Testing whether energies add for a quartic-plus-octic potential in two dimensions

(a) A particle in two dimensions has H = −∇² + V with V = r⁸ + r⁴/2 (ħ²/2m = 1). E₀ is its lowest energy with angular momentum ℓ = 1. Writing ψ = re^(iθ)f(r) makes f a radial function in 4 dimensions, with ∇²f = f″ + 3f′/r and weight r³. Let e₁ and e₂ be the corresponding energies with V replaced by V₁ = r⁴/2 and by V₂ = r⁸. Prove or refute the claim E₀ ≥ e₁ + e₂.
(b) As in (a), with V = 4r⁸ + r⁴/2, V₁ = 4r⁸ and V₂ = r⁴/2.

Bounds are rounded outwards (lower ones down, upper ones up). Percentages and bounds on e₁ + e₂ come from the rounded numbers as printed.

(a) Adding the two Hamiltonians counts the kinetic energy twice, so the claim is not automatic. For real W(r), integrating ‖f′ + Wf‖² by parts gives H = A†A + U, with A = d/dr + W and U = V + div W − W², where div W = W′ + 3W/r (it is enough to treat f that vanish near r = 0). As A†A ≥ 0, H ≥ inf U, and a number lies under U if the difference can be written with no negative term.

For V₁. With W = ar, U = r⁴/2 − a²r² + 4a, and inf U is largest near a = 1.26. For W = 4r/3,
  div W = 16/3 and W² = 16r²/9
  U = r⁴/2 − 16r²/9 + 16/3
  U − 15/4 = r⁴/2 − 16r²/9 + 19/12 = (1/2)(r² − 16/9)² + 1/324 ≥ 0
so e₁ ≥ 15/4 = 3.75.

For V₂. With W = br⁴ + ar, U = (1 − b²)r⁸ − 2abr⁵ + 7br³ − a²r² + 4a, and inf U is largest near a = 1.78 and b = 0.736. For W = 3r⁴/4 + 177r/100,
  div W = 21r³/4 + 177/25 and W² = 9r⁸/16 + 531r⁵/200 + 31329r²/10000
  U = 7r⁸/16 − 531r⁵/200 + 21r³/4 − 31329r²/10000 + 177/25
  U − 13743/2000 = (r − 1/2)²[(r − 6/5)²(7r⁴/16 + 119r³/80 + 5229r²/1600 + 32631r/10000 + 139/240) + 1693r²/75000 + 424r/15625] + 43r⁵/20000 + 507r⁴/160000 ≥ 0
so e₂ ≥ 13743/2000 > 6.87.

For V. The state f = e^(−ar²/2) has ⟨rⁿ⁺²⟩/⟨rⁿ⟩ = (n + 4)/(2a), and kinetic energy 2a. So ⟨H⟩ = 2a + 120/a⁴ + 3/a², which has a minimum near a = 3.06, and a = 3 gives E₀ ≤ 6 + 40/27 + 1/3 = 211/27 < 7.82.

So E₀ ≤ 7.82 < 10.62 ≤ e₁ + e₂, and the claim is false. Numerically (uncertified) e₁ ≈ 4.281, e₂ ≈ 6.974 and E₀ ≈ 7.349, so the sum is off by 53% of the height above the bottom of the well.

(b) For V₁. With W = kr⁴ + br³ + ar, U = (4 − k²)r⁸ − 2bkr⁷ − b²r⁶ − 2akr⁵ − 2abr⁴ + 7kr³ + (6b − a²)r² + 4a, and inf U is largest near a = 2.46, b = −0.419 and k = 1.82. For W = 37r⁴/20 − r³/2 + 5r/2,
  div W = 259r³/20 − 3r² + 10 and W² = 1369r⁸/400 − 37r⁷/20 + r⁶/4 + 37r⁵/4 − 5r⁴/2 + 25r²/4
  U = 231r⁸/400 + 37r⁷/20 − r⁶/4 − 37r⁵/4 + 5r⁴/2 + 259r³/20 − 37r²/4 + 10
  U − 227/25 = (r − 1)²[(r − 2/3)²(231r⁴/400 + 151r³/40 + 11951r²/1200 + 437r/45 + 2743/1350) + 472r/2025 + 103/6075] + 11r⁴/400 + r³/50 ≥ 0
so e₁ ≥ 227/25 = 9.08.

For V₂. With W = ar, U = r⁴/2 − a²r² + 4a, and inf U is largest near a = 1.26. For W = 4r/3,
  div W = 16/3 and W² = 16r²/9
  U = r⁴/2 − 16r²/9 + 16/3
  U − 15/4 = r⁴/2 − 16r²/9 + 19/12 = (1/2)(r² − 16/9)² + 1/324 ≥ 0
so e₂ ≥ 15/4 = 3.75.

For V. The state f = e^(−ar²/2) has ⟨rⁿ⁺²⟩/⟨rⁿ⟩ = (n + 4)/(2a), and kinetic energy 2a. So ⟨H⟩ = 2a + 480/a⁴ + 3/a², which has a minimum near a = 3.99, and a = 4 gives E₀ ≤ 8 + 15/8 + 3/16 = 161/16 < 10.07.

So E₀ ≤ 10.07 < 12.83 ≤ e₁ + e₂, and the claim is false. Numerically (uncertified) e₁ ≈ 9.202, e₂ ≈ 4.281 and E₀ ≈ 9.421, so the sum is off by 43% of the height above the bottom of the well.